Two electrons on a 4-sphere, between two solvable couplings

Two electrons on the surface of a 4-sphere in ℝ⁵ have H = −½(∇₁² + ∇₂²) + V, with V = 7/r along the chord r, for unit radius. For a radius of 7 bohr the energy is E/49 hartree. E is the lowest level of symmetry ³Dᵉ, whose states are functions of r times x₁y₁ − x₂y₂.

Bounds are rounded outwards (lower ones down, upper ones up), and λ's fraction of the way between the solvable couplings is rounded down. Relative errors come from the printed numbers.

Write the state as f(r) times the free state with orbital momenta 0 and 2. On f, H = 5 + K + V, and means ⟨…⟩ have the weight r⁵(4 − r²)² on [0, 2]. Here Krᵏ = ¼k(k + 10) rᵏ − k(k + 4) rᵏ⁻². With V = λ/r and ε = E − 5, f = Σcₖrᵏ needs k(k + 4)cₖ = λcₖ₋₁ + [¼(k − 2)(k + 8) − ε]cₖ₋₂, with c₀ = 1.

To end at degree 1 the series needs ε = 11/4, and then c₁ = (1/5)λ and c₂ = −11/48 + (1/60)λ². The largest zero of c₂, λ² = 55/4, λ ≈ 3.708099, gives the nodeless ground state f ≈ 1 + 0.7416r.

To end at degree 2 the series needs ε = 6, and then c₁ = (1/5)λ, c₂ = −1/2 + (1/60)λ² and c₃ = −(23/420)λ + (1/1260)λ³. The largest zero of c₃, λ² = 69, λ ≈ 8.306624, gives likewise f ≈ 1 + 1.661r + 0.6500r².

ε(λ) is concave, being a minimum of linear functions, and λ = 7 lies at least 0.71586 of the way from 3.708099 to 8.306624, so ε ≥ 11/4 + 0.71586 × 13/4 ≥ 5.076. The two exact states, used as trial states, give the tangents 11/4 + 3.291901 × 0.723770 ≤ 5.1326 and 6 − 1.306624 × 0.691861 ≤ 5.0960, whose slopes are their means of 1/r.

At λ = 7 itself, take ε = 4.82, the best from a scan, and stop at degree 2, working with exact coefficients and rounding only for display:
f ≈ 1 + 1.4r + 0.415r²
(K + V − 4.82)f ≈ 0.007000r + 0.4897r².
Both are positive, so Barta gives ε ≥ 4.82.

⟨Krᵏ⟩ = 0 and ⟨r⟩ = 320/231 give ⟨r²⟩ = 2, ⟨r³⟩ = 1280/429 and ⟨r⁴⟩ = 32/7. So Barta's unrounded f has ⟨f²⟩ ≈ 14.713, mean 4.82 + 0.271319 and variance 0.00229. The series ends at degree 3 with one change of sign at λ ≈ 4.478, where the second level is therefore at least 39/4, and it rises with λ, so Temple subtracts 0.00229/(39/4 − 5.091319).

Against the estimate ε ≈ 5.09098008 from 14 powers:
method | ε | relative error
chord | ≥ 5.076 | 0.29%
series of degree 2 | ≥ 4.82 | 5.3%
Temple | ≥ 5.09082 | 0.0031%
better tangent | ≤ 5.0960 | 0.099%
mean of Barta's f | ≤ 5.09132 | 0.0067%
Hence 10.09082 ≤ E ≤ 10.09132.